An angle-dependent inverse-square term in three dimensions

(a) In polar coordinates in three dimensions, let K = −∇² − 1/r + V(θ)/r² with V = 1 − (1/2) cos θ (ħ²/2m = 1). Decide whether K is bounded below on states with L_z = 2, and if so enclose its lowest energy E₀ there.
(b) As in (a), with V = 1 − 2 cos θ.
(c) As in (a), with V = 1 − 4 cos θ.

Bounds are rounded outwards (lower ones down, upper ones up). Gaps and percentages come from the rounded numbers as printed.

(a) Let Λ be the lowest level with L_z = 2 of the angular operator H = L² + V. The radial problem has Λ/r², so by Hardy's inequality K is bounded below in this sector if Λ > −1/4, and not if Λ < −1/4. Writing ψ = f(θ) sin²θ e^(2iϕ) turns H into −Δ + V on f, where Δf = f″ + 5f′ cot θ, with weight sin⁵θ, and V gains the constant 6. With c = cos θ ∈ [−1, 1] and the constant 6 included, V = 7 − c/2.

For real W(θ), integrating ‖f′ + Wf‖² by parts gives H = A†A + U, with A = d/dθ + W and U = V + div W − W², where div W = W′ + 5W cot θ. As A†A ≥ 0, Λ ≥ inf U, and a number lies under U if the difference can be written with no negative term. With W = a sin θ, U = a²c² + (6a − 1/2)c + 7 − a², and inf U is largest near a = 0.0833. For W = (1/12) sin θ,
  div W = c/2 and W² = 1/144 − c²/144
  U = c²/144 + 1007/144
  U − 1007/144 = c²/144 ≥ 0
so Λ ≥ 1007/144 > 6.9930555.

Take f = 1 + c/8, so that f′ = −(1/8) sin θ. Averaging over the normalized measure, ⟨cⁿ⁺²⟩/⟨cⁿ⟩ = (n + 1)/(n + 7) and odd moments vanish, so ⟨c²⟩ = 1/7. Then
  norm = ⟨c²/64 + c/4 + 1⟩ = 1/448 + 1 = 449/448
  kinetic = ⟨−c²/64 + 1/64⟩ = −1/448 + 1/64 = 3/224
  potential = ⟨−c³/128 − c²/64 + 5c/4 + 7⟩ = −1/448 + 7 = 3135/448
and Λ ≤ (3/224 + 3135/448)/(449/448) = 3141/449 < 6.9955457.

So K is bounded below in this sector. Its Friedrichs extension has E₀ = −1/(1 + 2√(Λ + 1/4))², which increases with Λ: E₀ ≥ −1/(1 + 2√(1043/144))² > −0.0245475 and E₀ ≤ −1/(1 + 2√(13013/1796))² < −0.0245403.

So −0.0245475 ≤ E₀ ≤ −0.0245403, a gap of 0.029% of the binding energy. Numerically (uncertified) E₀ ≈ −0.02454463. On the same scale the lower bound misses it by 0.012%, and the upper by 0.018%.

(b) With c = cos θ ∈ [−1, 1] and the constant 6 included, V = 7 − 2c.

With W = a sin θ, U = a²c² + (6a − 2)c + 7 − a², and inf U is largest near a = 0.329. For W = (1/3) sin θ,
  div W = 2c and W² = 1/9 − c²/9
  U = c²/9 + 62/9
  U − 62/9 = c²/9 ≥ 0
so Λ ≥ 62/9 > 6.888888.

Take f = 1 + c/3, so that f′ = −(1/3) sin θ. Averaging over the normalized measure, ⟨cⁿ⁺²⟩/⟨cⁿ⟩ = (n + 1)/(n + 7) and odd moments vanish, so ⟨c²⟩ = 1/7. Then
  norm = ⟨c²/9 + 2c/3 + 1⟩ = 1/63 + 1 = 64/63
  kinetic = ⟨−c²/9 + 1/9⟩ = −1/63 + 1/9 = 2/21
  potential = ⟨−2c³/9 − 5c²/9 + 8c/3 + 7⟩ = −5/63 + 7 = 436/63
and Λ ≤ (2/21 + 436/63)/(64/63) = 221/32 = 6.90625.

So K is bounded below in this sector. Its Friedrichs extension has E₀ = −1/(1 + 2√(Λ + 1/4))², which increases with Λ: E₀ ≥ −1/(1 + 2√(257/36))² = −1/(1 + √257/3)² > −0.024850 and E₀ ≤ −1/(1 + 2√(229/32))² = −1/(1 + √458/4)² < −0.024798.

So −0.024850 ≤ E₀ ≤ −0.024798, a gap of 0.21% of the binding energy. Numerically (uncertified) E₀ ≈ −0.0248007. On the same scale the lower bound misses it by 0.20%, and the upper by 0.011%.

(c) With c = cos θ ∈ [−1, 1] and the constant 6 included, V = 7 − 4c.

With W = a sin θ, U = a²c² + (6a − 4)c + 7 − a², and inf U is largest near a = 0.639. For W = (5/8) sin θ,
  div W = 15c/4 and W² = 25/64 − 25c²/64
  U = 25c²/64 − c/4 + 423/64
  U − 197/30 = 25c²/64 − c/4 + 41/960 = (25/64)(c − 8/25)² + 13/4800 ≥ 0
so Λ ≥ 197/30 > 6.566666.

Take f = 1 + 2c/3 + c²/6, so that f′ = (−c/3 − 2/3) sin θ. Averaging over the normalized measure, ⟨cⁿ⁺²⟩/⟨cⁿ⟩ = (n + 1)/(n + 7) and odd moments vanish, so ⟨c²⟩ = 1/7 and ⟨c⁴⟩ = 1/21. Then
  norm = ⟨c⁴/36 + 2c³/9 + 7c²/9 + 4c/3 + 1⟩ = 1/756 + 1/9 + 1 = 841/756
  kinetic = ⟨−c⁴/9 − 4c³/9 − c²/3 + 4c/9 + 4/9⟩ = −1/189 − 1/21 + 4/9 = 74/189
  potential = ⟨−c⁵/9 − 25c⁴/36 − 14c³/9 + c²/9 + 16c/3 + 7⟩ = −25/756 + 1/63 + 7 = 5279/756
and Λ ≤ (74/189 + 5279/756)/(841/756) = 5575/841 < 6.629014.

So K is bounded below in this sector. Its Friedrichs extension has E₀ = −1/(1 + 2√(Λ + 1/4))², which increases with Λ: E₀ ≥ −1/(1 + 2√(409/60))² > −0.025834 and E₀ ≤ −1/(1 + 2√(23141/3364))² < −0.025636.

So −0.025834 ≤ E₀ ≤ −0.025636, a gap of 0.77% of the binding energy. Numerically (uncertified) E₀ ≈ −0.0256371. On the same scale the lower bound misses it by 0.77%, and the upper by under 0.01%.